Effective mass along ∇x from the ground state's density, in a simple cubic lattice with space group P2₁3

In the infinite continuum, H = −∇² + (∇²√ρ)/√ρ has ground state √ρ, where

ρ = 1 + 0.08 C₁ − 0.15 C₂
C₁ = sin(x + y) + sin(x − y) + cyclic
C₂ = sin(2x + z) + sin(2x − z) + cyclic

For small k along ∇x the lowest band is φ|k|². Bound φ = m/m*, which is also a mean-field condensate's superfluid fraction at this density. “+ cyclic” adds the two images, under x → y → z → x, of all the terms before it in its sum.

Bounds and percentage ranges are rounded outwards (lower limits down, upper ones up). Percentages come from the printed numbers.

For periodic u, the state √ρ exp(iκ(x + u)) has energy κ²J, where J = ⟨ρ|∇(x + u)|²⟩ is a mean over the cell. The best u is exact to order κ², so φ = min J. Subdividing the cell proves 0.07 ≤ ρ ≤ 1.93, so φ ≥ 0.07. By Cauchy–Schwarz, any conserved current also gives a lower bound. A uniform one gives φ ≥ 1/⟨1/ρ⟩ ≥ 0.87, and straight streamlines (Leggett) the mean of each line's harmonic mean, φ ≥ 0.92. At fixed x, ρ averages to 1, so no u(x) improves on φ ≤ 1.

Any u has a residual r = ∇·ρ∇(x + u), and correcting it would lower J by exactly ⟨r (−∇·ρ∇)⁻¹ r⟩. Replacing ρ there by its extremes puts the minimum between J − R/0.07 and J − R/1.93, where R = ⟨r (−∇²)⁻¹ r⟩. These 30 waves are needed, with −∇²f = tf:

wave | t | mean square
f₁ = cos x cos y | 2 | 1/4
f₂ = sin x sin z | 2 | 1/4
f₃ = cos 2x cos z | 5 | 1/4
f₄ = sin x sin 2y | 5 | 1/4
f₅ = sin y | 1 | 1/2
f₆ = cos y sin z | 2 | 1/4
f₇ = sin x cos y cos z | 3 | 1/8
f₈ = sin 2x | 4 | 1/2
f₉ = cos 2x sin y | 5 | 1/4
f₁₀ = cos x sin 2z | 5 | 1/4
f₁₁ = cos 2x cos y sin z | 6 | 1/8
f₁₂ = cos x sin 2y cos z | 6 | 1/8
f₁₃ = sin x sin y sin 2z | 6 | 1/8
f₁₄ = sin 2x cos 2y | 8 | 1/4
f₁₅ = sin 2x cos 2z | 8 | 1/4
f₁₆ = sin 2x sin 2y sin z | 9 | 1/8
f₁₇ = cos 2x sin y cos 2z | 9 | 1/8
f₁₈ = cos x cos 2y sin 2z | 9 | 1/8
f₁₉ = sin 3y | 9 | 1/2
f₂₀ = sin 3x cos y cos z | 11 | 1/8
f₂₁ = sin x cos 3y cos z | 11 | 1/8
f₂₂ = sin x cos y cos 3z | 11 | 1/8
f₂₃ = cos 3x sin 2z | 13 | 1/4
f₂₄ = cos 2x sin 3y | 13 | 1/4
f₂₅ = cos 3x sin 2y cos z | 14 | 1/8
f₂₆ = cos 2x cos y sin 3z | 14 | 1/8
f₂₇ = sin x sin 3y sin 2z | 14 | 1/8
f₂₈ = sin 4x | 16 | 1/2
f₂₉ = sin 4x cos 2z | 20 | 1/4
f₃₀ = sin 2x cos 4y | 20 | 1/4

∇x·∇C₁ = 2 f₁ − 2 f₂ and ∇x·∇C₂ = 4 f₃ − 2 f₄. So u = 0 has r = 0.16 f₁ − 0.16 f₂ − 0.6 f₃ + 0.3 f₄ and R = 0.16²×(1/4)/2 + 0.16²×(1/4)/2 + 0.6²×(1/4)/5 + 0.3²×(1/4)/5 ≈ 0.02890, giving 0.587 ≤ φ ≤ 0.986, which gains nothing from below. Next vary u in f₁, f₂, f₃ and f₄.

−∇·(C₁∇f₁) = f₆ + f₈ + 3 f₁₁ + 3 f₁₂ + 2 f₁₄
−∇·(C₂∇f₁) = −(1/2) f₅ + (1/2) f₉ + f₁₀ + 3 f₁₈ + (3/2) f₁₉ + 4 f₂₀ + (5/2) f₂₄
−∇·(C₁∇f₂) = f₆ + f₈ − 3 f₁₁ + 3 f₁₃ − 2 f₁₅
−∇·(C₂∇f₂) = (1/2) f₁₀ + 3 f₁₆ − 4 f₂₂ − (5/2) f₂₃
−∇·(C₁∇f₃) = −3 f₇ + 4 f₉ + 2 f₁₀ + 6 f₁₇ + 7 f₂₀ + 4 f₂₃
−∇·(C₂∇f₃) = 3 f₁₁ + 3 f₁₂ + 7 f₂₅ + 7 f₂₆ + 4 f₂₈ + 5 f₂₉
−∇·(C₁∇f₄) = f₅ + 3 f₇ − 2 f₉ + 6 f₁₆ + 3 f₁₉ − 7 f₂₁ − 4 f₂₄
−∇·(C₂∇f₄) = f₈ + 3 f₁₂ + 3 f₁₃ − 7 f₂₅ + 7 f₂₇ − 5 f₃₀

With coefficients c₁, c₂, c₃ and c₄, J = 1 − 0.08 c₁ + 0.08 c₂ + 0.3 c₃ − 0.15 c₄ + 0.5 c₁² + 0.5 c₂² + 1.25 c₃² + 1.25 c₄². Near its minimum, u = 0.08 f₁ − 0.08 f₂ − 0.12 f₃ + 0.06 f₄ has J ≈ 0.9711 and
r = −0.0108 f₅ − 0.0432 f₇ + 0.009 f₈ + 0.054 f₉ + 0.0252 f₁₀ − 0.0924 f₁₁ − 0.0462 f₁₂ + 0.0462 f₁₃ − 0.0128 f₁₄ − 0.0128 f₁₅ − 0.0648 f₁₆ + 0.0576 f₁₇ + 0.036 f₁₈ + 0.0036 f₁₉ + 0.1152 f₂₀ + 0.0336 f₂₁ + 0.048 f₂₂ + 0.0684 f₂₃ + 0.0492 f₂₄ − 0.189 f₂₅ − 0.126 f₂₆ + 0.063 f₂₇ − 0.072 f₂₈ − 0.09 f₂₉ − 0.045 f₃₀.
Then R ≈ 0.001835 (its largest parts being 17% from f₂₅, 9.7% from f₁₁ and 8.8% from f₂₈), so 0.944 ≤ φ ≤ 0.971. The best u has the symmetry of ∇x·∇ρ, and all such waves up to a cutoff give:

symmetrized waves in u | J ≤ | φ ≥ | φ ≤ | width/(1 − φ) | time
14 with t ≤ 5 | 0.971 | 0.948 | 0.970 | 70% | 6 ms
31 with t ≤ 9 | 0.971 | 0.953 | 0.970 | 54% | 2 ms
76 with t ≤ 17 | 0.9692 | 0.9645 | 0.9690 | 14% | 9 ms
173 with t ≤ 29 | 0.96878 | 0.96778 | 0.96874 | 3.1% | 14 ms
388 with t ≤ 51 | 0.96868 | 0.96850 | 0.96867 | 0.54% | 34 ms

So 1.03234 ≤ m*/m ≤ 1.03253. The table's percentages take 1 − φ as 0.03133. Second order in ρ − 1 gives 1 − 0.02890, which is provably too high, by 7.7% to 8.3% of 1 − φ.

Changing the modulation gives:

ρ | second order | certified φ
1 + 0.04 C₁ − 0.075 C₂ | 0.9928 | [0.9926, 0.9927]
1 − 0.15 C₂ | 0.9775 | [0.9764, 0.9765]
1 + 0.08 C₁ | 0.9936 | [0.9935, 0.9936]